12 + 4 unequal charges on the sphere S² with the Riesz repulsion 1/r²

16 classical particles lie on the unit sphere in ℝ³: 12 of kind A with charge q = 1 and 4 of kind B with charge q = 6. A pair at chord distance r has the energy qq′ times 1/r². Enclose the lowest total energy E₀.

Bounds are rounded outwards (lower ones down, upper ones up). Unless stated otherwise, gaps come from the printed bounds, and shares of the gap are rounded so that they add up.

With t = x·y = 1 − r²/2, two unit charges have f(t) = 1/(2 − 2t). The zonal polynomials of S² are P₁ = t, P₂ = (3t² − 1)/2, P₃ = (5t³ − 3t)/2, P₄ = (35t⁴ − 30t² + 3)/8, … By the addition theorem, Σ_ij z_i z_j P_k(t_ij) ≥ 0 for any weights z.

First take z = q. Then any h = Σ c_k P_k ≤ f with c₁, c₂, … ≥ 0 gives E₀ ≥ [1296c₀ − 156h(1)]/2, as Σq = 36 and Σq² = 156. That is the Delsarte–Yudin problem for M = 108/13 ≈ 8.308 equal particles. If their low multipoles vanished, a particle's partners would have Σ t^j = M⟨t^j⟩ − 1, with the uniform average ⟨t^j⟩, that is −1, 1.7692, −1, 0.6615, … The best h of degree m touches f at the nodes t of their Gauss or Radau rule, with weights w, and proves 78 Σ w f. The table uses the unrounded t and w.
m | t (w) | f(t) | lower bound
1 | −0.137 (7.31) | 0.4398 | 250.6
2 | −1 (1.69), 0.122 (5.62) | 0.2500, 0.5694 | 282.5
3 | −5/7 (2.93), 1/4 (4.38) | 0.2917, 0.6667 | 294.2

A single h touches f at the same t for all pairs, whatever their charges. Instead give pairs of the kinds a and b their own h_ab = c_ab + Σ G_k[a, b] P_k ≤ f. If the matrices G_k are positive semidefinite, each multipole term T_k = ½ Σ_ij q_i q_j G_k[a_i, a_j] P_k(t_ij) is nonnegative, and E is a constant plus Σ_pairs qq′(f − h_ab) + Σ T_k. A certificate of degree 4, checked in interval arithmetic, is
h_AA = 0.83215 + 1.2428 P₁ + 1.0918 P₂ + 0.7772 P₃ + 0.3459 P₄
h_AB = 0.74591 + 0.8692 P₁ + 0.5599 P₂ + 0.2468 P₃ + 0.0568 P₄
h_BB = 0.63979 + 0.608 P₁ + 0.2872 P₂ + 0.0784 P₃ + 0.0094 P₄
The G_k pass an exact positivity test, with determinants 0.00011, 7.7×10⁻⁵, 2.2×10⁻⁵, 2.5×10⁻⁵. The constant is qq′c_ab for each pair, less ½q² Σ_k G_k[a, a] for each particle:
E₀ ≥ 66 × 0.83215 + 288 × 0.74591 + 216 × 0.63979 − 6 × 3.4577 − 72 × 0.983 = 316.41642.

Semidefinite programs give the best certificates. The middle columns are the dual optimum's nearest shell with at least 0.05 partners, as t (partners), and are uncertified.
degree | A around A | A around B | B around B | lower bound | seconds
1 | 0.055 (11) | −0.089 (12) | −0.255 (3) | 253.2 | 0.06
2 | 0.393 (9.46) | 0.19 (8.3) | −0.079 (2.68) | 289.4 | 0.07
4 | 0.696 (4.37) | 0.377 (6.73) | −0.06 (2.26) | 316.44 | 0.1
5 | 0.728 (3.17) | 0.415 (6.99) | −0.088 (1.89) | 319.56 | 0.1
6 | 0.734 (2.64) | 0.451 (6.64) | −0.011 (0.99) | 321.64 | 0.2
10 | 0.731 (2.35) | 0.471 (6.62) | −0.002 (0.36) | 322.292 | 0.3
18 | 0.733 (2.34) | 0.47 (6.59) | −0.001 (0.42) | 322.326 | 0.5

The best of 800 numerical descents (point group D2d) has its nearest pairs in these ranges (up to four in a row).
pairs | t (partners) | energy of all such pairs
A around A | 0.76 to 0.73 (2), 0.63 (0.67), 0.18 (1.33), −0.03 to −0.04 (1.67) | 49.605
A around B | 0.5 to 0.43 (6), 0.02 (1), −0.17 (2), −0.75 (2) | 189.387
B around B | 0.0006 (1), −0.5 (2) | 84.013
So 322.326 ≤ E₀ ≤ 323.005. Relative to the upper bound, the gap is 8.9% with a single h of degree 3, and with matrices 22% at degree 1, 10% at 2, 2.0% at 4, 1.1% at 5, 0.42% at 6, 0.22% at 10 and 0.21% at 18.

From unrounded values, the last gap comes from f − h on AB pairs (27%), f − h on AA pairs (24%), T₄ (12%), f − h on BB pairs (10%) and other terms, each no larger (27% in all). In the degree-18 certificate, the top eigenvectors of G₁, G₂, …, times the charges, weight a B 3.85, 2.75, 1.62, 0.53, −0.48, −1.3, −1.33 times as much as an A, against the charge ratio 6.